Two-electron density-matrix bounds for doublet CaN at 3 Å, (5e, 7o)

The bond is stretched from 2.04 to 3 Å. H is the Coulomb Hamiltonian of 5 electrons in the 7 natural orbitals of a ²A₂ CASSCF/cc-pVDZ solution, with 11 inner orbitals (7 a₁, 2 b₁, 2 b₂) kept full. This finite model is defined by its integrals in double precision, and its lower bounds say nothing about the continuum.

Orbitals (C2v labels; main atomic weights; outer means beyond the valence shells):
1 (a₁): σ; N 2p 75%, Ca 4s 10%
2 (a₁): σ on Ca; Ca 4s 75%, Ca 4p 23%
3 (b₁), 4 (b₂): N 2pπ
5 (a₁): σ*; Ca 4p 41%, N 2p 15%, non-valence 33%
6 (b₁), 7 (b₂): outer N pπ

The determinant Φ with occupations |2120000⟩ and unpaired spins up lies at −730.9971 hartree. E is H's lowest doublet eigenvalue, in millihartree (mEh) from there, and −E will be called the correlation energy. How closely does each positivity condition bound E, and what does it forbid?

Energy bounds are rounded outwards (lower ones down, upper ones up). The gaps and percentages that follow come from the printed numbers.

⟨H⟩ is linear in the one- and two-electron density matrices (the moments), so its minimum under conditions that every state obeys is a lower bound, here certified in interval arithmetic. The minimizing moments are called the optimum. With annihilators a, occupations n = a†a and their total N, ⟨B†B⟩ ≥ 0 for any linear combination B of monomials aa (D), a†a† (Q) or a†a (G). For aaa (T1) or a†aa (T2), the three-electron terms cancel in ⟨B†B + BB†⟩ ≥ 0. With S_z = S = 1/2, the sum rules are ⟨X(N↑ − 3)⟩ = ⟨X(N↓ − 2)⟩ = ⟨XS₊⟩ = 0 for X = 1 or a†a. They fix 3 ↑↑, 6 ↑↓ and 1 ↓↓ electron pairs, and 6, 20 and 10 hole pairs. The 503 distinct moments fill blocks of these sizes.
operators | A₁ | A₂ | B₁ | B₂
D, Q, ΔS_z = 0 | 17 | 8 | 12 | 12
D, Q, ΔS_z = ±1 | 5 | 4 | 6 | 6
G, ΔS_z = 0 | 34 | 16 | 24 | 24
G, ΔS_z = ±1 | 17 | 8 | 12 | 12
T1, ΔS_z = ±1/2 | 39 | 36 | 36 | 36
T1, ΔS_z = ±3/2 | 7 | 12 | 8 | 8
T2, ΔS_z = ±1/2 | 138 | 108 | 122 | 122
T2, ΔS_z = ±3/2 | 39 | 36 | 36 | 36

Full CI (116 ²A₂ functions) gives a state Ψ with the leading weights |2111000⟩ 0.955, |0111200⟩ 0.020, |1111100⟩ 0.0079, |1101110⟩ 0.0059, |1110101⟩ 0.0059, |2100011⟩ 0.0020 and occupations 1.934, 1.001, 0.992, 0.992, 0.064, 0.009, 0.009. By symmetry Φ has no weight in it, so the correlation energy here includes a change of configuration. Ψ proves E ≤ −145.330 and is numerically exact, so a lower bound's gap to that is its own slack.

In the ladder, Pauli caps each spin orbital at one electron. An eigenvalue is the least value of a condition's mean square over B with coefficients of norm 1, and the last column has those below −10⁻⁵ of the next two conditions, at each optimum.
conditions | E ≥ | gap | gap over −E | seconds | eigenvalues
D | −1146 | 1000.67 | 689% | 0.2 | Q −1.5, G −3.8
D+Pauli | −974 | 828.67 | 570% | 0.2 | Q −1.0, G −2.3
DQ | −595 | 449.67 | 309% | 0.2 | G −0.96, T1 −0.40
DG | −157.82 | 12.49 | 8.6% | 0.3 | Q −0.080, T1 −0.088
DQG | −153.77 | 8.44 | 5.8% | 0.4 | T1 −0.020, T2 −0.023
DQG+T1 | −150.49 | 5.16 | 3.6% | 0.8 | T2 −0.011
DQG+T2 | −145.690 | 0.360 | 0.25% | 4.1 | T1 −0.00007
DQG+T1+T2 | −145.687 | 0.357 | 0.25% | 4.0 | –

D alone lets orbital 2 [σ on Ca] hold 2.48 electrons, and Pauli closes 17% of the D gap.

The D+Pauli optimum violates Q, for example on orbital 2 [σ on Ca]. For B = a†₂↑a†₂↓, B†B = (1−n₂↑)(1−n₂↓) = 1 − n₂↑ − n₂↓ + n₂↑n₂↓ has the mean 0.001 in Ψ, but −0.889 in that optimum. In all, Q closes 46% of the D+Pauli gap. Imposing this inequality alone gives E ≥ −770, or 54% of the gain from Q.

The DQ optimum violates G, for example on orbitals 1 [σ], 2 [σ on Ca] and 5 [σ*]. Take B₁ = a†₂↑a₁↓ and B₂ = a†₂↑a₅↓.
rounded mean of | Ψ | DQ
B₁†B₁ = n₁↓(1−n₂↑) = n₁↓ − n₁↓n₂↑ | 0.642 | 0.329
B₂†B₂ = (1−n₂↑)n₅↓ = n₅↓ − n₂↑n₅↓ | 0.021 | 0.028
B₁†B₂ = (1 − n₂↑)a†₁↓a₅↓ | −0.033 | −0.281
In the last column the cross term's size exceeds the Cauchy–Schwarz limit √(0.329×0.028) = 0.096. For B = B₁ + B₂, ⟨B†B⟩ = 0.329 + 0.028 − 2×0.281 = −0.205, against 0.597 in Ψ. In all, G closes 98% of the DQ gap. Imposing this 2×2 block alone gives E ≥ −592, or 0.7% of the gain from G. All of G on these 3 orbitals gives E ≥ −539, or 13% of that gain.

The DG optimum violates Q, for example on orbitals 1 [σ] and 3 [N 2pπ]. Take B₁ = a†₁↑a†₁↓ and B₂ = a†₃↑a†₃↓.
rounded mean of | Ψ | DG
B₁†B₁ = (1−n₁↑)(1−n₁↓) = 1 − n₁↑ − n₁↓ + n₁↑n₁↓ | 0.023 | 0.022
B₂†B₂ = (1−n₃↑)(1−n₃↓) = 1 − n₃↑ − n₃↓ + n₃↑n₃↓ | 0.008 | 0.001
B₁†B₂ = a₁↓a₁↑a†₃↑a†₃↓ = a†₃↑a†₃↓a₁↓a₁↑ | 0.000 | −0.048
In the last column the cross term's size exceeds the Cauchy–Schwarz limit √(0.022×0.001) = 0.005. For B = B₁ + B₂, ⟨B†B⟩ = 0.022 + 0.001 − 2×0.048 = −0.073, against 0.031 in Ψ. In all, Q closes 32% of the DG gap. Imposing this 2×2 block alone gives E ≥ −156.99, or 20% of the gain from Q. All of Q on these 2 orbitals gives E ≥ −156.99, or 20% of that gain.

The DQG optimum violates T1, for example on orbitals 1 [σ], 2 [σ on Ca] and 5 [σ*]. Take B₁ = a₅↓a₂↓a₁↑ and B₂ = a₅↓a₂↑a₁↓ (braces are anticommutators).
rounded mean of | Ψ | DQG
{B₁†, B₁} = n₁↑n₂↓n₅↓ + (1−n₁↑)(1−n₂↓)(1−n₅↓) = 1 − n₁↑ − n₂↓ − n₅↓ + n₁↑n₂↓ + n₁↑n₅↓ + n₂↓n₅↓ | 0.008 | 0.022
{B₂†, B₂} = n₁↓n₂↑n₅↓ + (1−n₁↓)(1−n₂↑)(1−n₅↓) | 0.004 | 0.011
{B₁†, B₂} = [n₅↓ + (1−n₅↓)]a†₁↑a†₂↓a₂↑a₁↓ = a†₁↑a†₂↓a₂↑a₁↓ | −0.002 | −0.029
In the last column the cross term's size exceeds the Cauchy–Schwarz limit √(0.022×0.011) = 0.016. For B = B₁ + B₂, ⟨B†B + BB†⟩ = 0.022 + 0.011 − 2×0.029 = −0.025, against 0.008 in Ψ. In all, T1 closes 39% of the DQG gap. Imposing this 2×2 block alone gives E ≥ −153.40, or 11% of the gain from T1. All of T1 on these 3 orbitals gives E ≥ −152.04, or 53% of that gain.

The DQG optimum violates T2, for example on orbitals 1 [σ], 2 [σ on Ca] and 5 [σ*]. Take B₁ = a†₂↓a₅↑a₁↓ and B₂ = a†₂↑a₅↑a₁↑.
rounded mean of | Ψ | DQG
{B₁†, B₁} = n₁↓(1−n₂↓)n₅↑ + (1−n₁↓)n₂↓(1−n₅↑) = n₂↓ − n₁↓n₂↓ + n₁↓n₅↑ − n₂↓n₅↑ | 0.010 | 0.027
{B₂†, B₂} = n₁↑(1−n₂↑)n₅↑ + (1−n₁↑)n₂↑(1−n₅↑) | 0.006 | 0.013
{B₁†, B₂} = −[n₅↑ + (1−n₅↑)]a†₁↓a†₂↑a₂↓a₁↑ = −a†₁↓a†₂↑a₂↓a₁↑ | 0.002 | 0.029
In the last column the cross term's size exceeds the Cauchy–Schwarz limit √(0.027×0.013) = 0.019. For B = B₁ − B₂, ⟨B†B + BB†⟩ = 0.027 + 0.013 − 2×0.029 = −0.018, against 0.012 in Ψ. In all, T2 closes 96% of the DQG gap. Imposing this 2×2 block alone gives E ≥ −153.44, or 4.1% of the gain from T2. All of T2 on these 3 orbitals gives E ≥ −152.21, or 19% of that gain.

The DQG+T1 optimum violates T2, for example on orbitals 2 [σ on Ca] and 3, 4 [N 2pπ]. For B = a†₂↑a₄↓a₃↓, {B†, B} = (1−n₂↑)n₃↓n₄↓ + n₂↑(1−n₃↓)(1−n₄↓) = n₂↑ − n₂↑n₃↓ − n₂↑n₄↓ + n₃↓n₄↓ has the mean 0.0050 in Ψ, but −0.0006 in that optimum. In all, T2 closes 93% of the DQG+T1 gap. Imposing this inequality alone gains next to nothing. All of T2 on these 3 orbitals gains next to nothing.

The optima's moments, here and above, are uncertified. In this selection, n with no arrow counts both spins, and S is an orbital's spin.
rounded mean of | Ψ | DQG+T1+T2 | DQG+T1 | DQG | DQ
n₁ | 1.934 | 1.933 | 1.915 | 1.890 | 1.552
n₂ | 1.001 | 1.001 | 0.997 | 1.007 | 1.004
n₃, n₄ | 0.992 | 0.991 | 1.000 | 1.003 | 0.923
n₅ | 0.064 | 0.065 | 0.069 | 0.077 | 0.378
n₆, n₇ | 0.009 | 0.009 | 0.010 | 0.011 | 0.110
a†₅↑a†₅↓a₁↓a₁↑ | −0.140 | −0.141 | −0.146 | −0.154 | −0.298
a†₆↑a†₆↓a₁↓a₁↑ | −0.008 | −0.009 | −0.017 | −0.017 | 0.002
S₂·S₃ | −0.493 | −0.493 | −0.487 | −0.488 | −0.303
S₃·S₄ | 0.246 | 0.246 | 0.242 | 0.246 | 0.064

So −145.687 ≤ E ≤ −145.330.